Relaxation rate of a facilitated spin chain

In equilibrium the sites of an infinite chain independently hold 0 or 1, with probabilities 1/3 and 2/3. Site i is redrawn at rate 1 if at least one of the sets {i − 1, i + 3}, {i + 1, i + 3} and {i − 1, i + 1, i + 2} holds only 1's, and is frozen otherwise. Bound the generator's gap Δ.

All bounds are rounded outwards (lower ones down, upper ones up). The percentage width comes from the printed bounds, as does the percentage after “at least”, which is rounded down.

Minus the generator is H = Σhᵢ, where hᵢ = g(1 − average over site i), and the rate g depends on the context, which is written with a dot for that site. A site with 111 on its right is always mobile, so that string can spread to free any site, and only constants are invariant.

On 2 free sites (in parentheses) between fixed ones, the nonzero blocks of H are
0(00,01)101 (and 7 more with this spectrum): [[2,−2], [−1,1]]/3, eigenvalues 0, 1
0(00,01,10,11)111 (and 3 more with this spectrum): [[2,−2,0,0], [−1,3,0,−2], [0,0,2,−2], [0,−1,−1,2]]/3, characteristic polynomial x(x − 1)(3x² − 6x + 2), eigenvalues 0, (3 − √3)/3, 1, (3 + √3)/3
0(01,10,11)011 (and 1 more with this spectrum): [[2,0,−2], [0,2,−2], [−1,−1,2]]/3, eigenvalues 0, 2/3, 4/3
1(00,01,10,11)111: [[4,−2,−2,0], [−1,3,0,−2], [−1,0,3,−2], [0,−1,−1,2]]/3, eigenvalues 0, 1 (×2), 2

On 3 free sites, the slowest blocks of H are
0(000,001,010,011,100,101,110,111)111 (and 1 more with this spectrum): [[2,−2,0,0,0,0,0,0], [−1,3,0,−2,0,0,0,0], [0,0,4,−2,0,0,−2,0], [0,−1,−1,4,0,0,0,−2], [0,0,0,0,4,−2,−2,0], [0,0,0,0,−1,3,0,−2], [0,0,−1,0,−1,0,4,−2], [0,0,0,−1,0,−1,−1,3]]/3, characteristic polynomial x(x − 1)(81x⁶ − 648x⁵ + 2043x⁴ − 3216x³ + 2622x² − 1020x + 140), eigenvalues 0, 0.286, 0.742, 1, 1.23, …
1(000,001,010,011,100,101,110,111)101: [[4,−2,0,0,−2,0,0,0], [−1,3,0,0,0,−2,0,0], [0,0,4,−2,0,0,−2,0], [0,0,−1,3,0,0,0,−2], [−1,0,0,0,3,−2,0,0], [0,−1,0,0,−1,4,0,−2], [0,0,−1,0,0,0,3,−2], [0,0,0,−1,0,−1,−1,3]]/3, characteristic polynomial x(x − 1)³(x − 2)(9x³ − 36x² + 39x − 8), eigenvalues 0, 0.266, 1 (×3), 1.48, 2, …

Upper bounds. A test function Σₓe^(ikx)uₓ gives Δ ≤ f/S, its Dirichlet form over its variance, per site. Below, [w] is 1 where the string w occurs and 0 elsewhere. For u = [000000] at k = 0, f sums probability × rate × |change|² over one direction of each move that contributes: 00000(1→0)101 8/19683 × 1/3 × 1; 00000(1→0)111 16/19683 × 1/3 × 1. S is the Fourier sum of the covariances at all distances, and both come from unrounded values. The best few distinct bounds from each length of string, with k the best multiple of π/2 or π/3 for each u:
u | mean | covariance at distance 0, 1, … | k | S | f | Δ ≤
[0] | 1/3 | 2/9 | 0 | 2/9 | 112/729 | 56/81
[00] | 1/9 | 8/81, 2/81 | 0 | 4/27 | 16/243 | 4/9
[01] | 2/9 | 14/81, −4/81 | π | 22/81 | 160/729 | 80/99
[000] | 1/27 | 26/729, 8/729, 2/729 | 0 | 46/729 | 16/729 | 8/23
[101] | 4/27 | 92/729, −16/729, 8/729 | π | 140/729 | 32/243 | 24/35
[0000] | 1/81 | 80/6561, 26/6561, 8/6561, 2/6561 | 0 | 152/6561 | 8/2187 | 3/19
[00000] | 1/243 | 242/59049, 80/59049, 26/59049, 8/59049, … | 0 | 158/19683 | 8/6561 | 12/79
[000000] | 1/729 | 0.00137, 0.000455, 80/531441, 26/531441, … | 0 | 1444/531441 | 8/19683 | 54/361
Optimizing u on 2, 3, 7, 9 sites (2, 4, 64, 256 parameters, 0.2 s) gives Δ ≤ 4/9, 0.307, 0.0874, 0.0742 at k = 0.

Lower bounds. Let εₘ be the least nonzero level of m consecutive terms with the worst fixed boundary. Terms more than 3 apart commute, so their products are ≥ 0, and ‖h‖ ≤ 1. Squaring the block and adding its translates, as Knabe did, then gives Δ ≥ (mεₘ − 3²)/(m − 3), which no length below makes positive. More flexibly, a semidefinite program makes Σᵢⱼhᵢhⱼ/(m − |i − j|) − γΣhᵢ/m + Y⊗1 − 1⊗Y ≥ 0 on the block, where Y acts on the excited states of m − 1 terms, within each class of strings that they connect. Over all translates Y cancels and only distant products are missing, so H² ≥ γH and Δ ≥ γ.
m | largest matrix | εₘ ≥ | that boundary | unknowns in Y | γ | seconds
4 | 16 | 0.1871 | 1…011 | 210 | fails (≈ −0.32) | 0.1
5 | 32 | 0.1335 | 0…101 | 982 | fails (≈ −0.056) | 0.5
6 | 64 | 0.1091 | 0…011 | 4231 | 0.00274 | 16
7 | 128 | 0.0961 | 0…101 | – | not run | 0.2
8 | 256 | 0.0860 | 0…101 | – | not run | 0.5

What mattered at m = 6. Each version of that inequality is limited by a worst block state (uncertified), whose products at distance 0, 1, … add up to about the best γ, in units of its energy. With Y = 0 it has 18, 30, 19, 12, 13, 8% of its energy on successive terms, whereas Y forces equal shares.
version | % of its energy in the leading contexts | products by distance | γ
Y = 0 | 0·111: 63, 1·111: 17, 0·101: 11, 1·011: 6, the rest: 3 | 1.000, −0.567, 0.114, −0.926, 0.037, 0.001 | none
no products beyond distance 3 | 0·111: 37, 1·011: 21, 1·001: 15, 1·110: 9, the rest: 18 | 1.000, −0.496, 0.083, −0.717 | none
full | 0·111: 58, 0·101: 10, 1·001: 10, 1·011: 8, the rest: 14 | 1.0000, −0.5253, 0.0930, −0.6139, 0.0422, 0.0067 | 0.00274

So 0.00274 ≤ Δ ≤ 0.0742, a width of 96% of the upper bound. The level ε₈ exceeds Δ by at least 15%.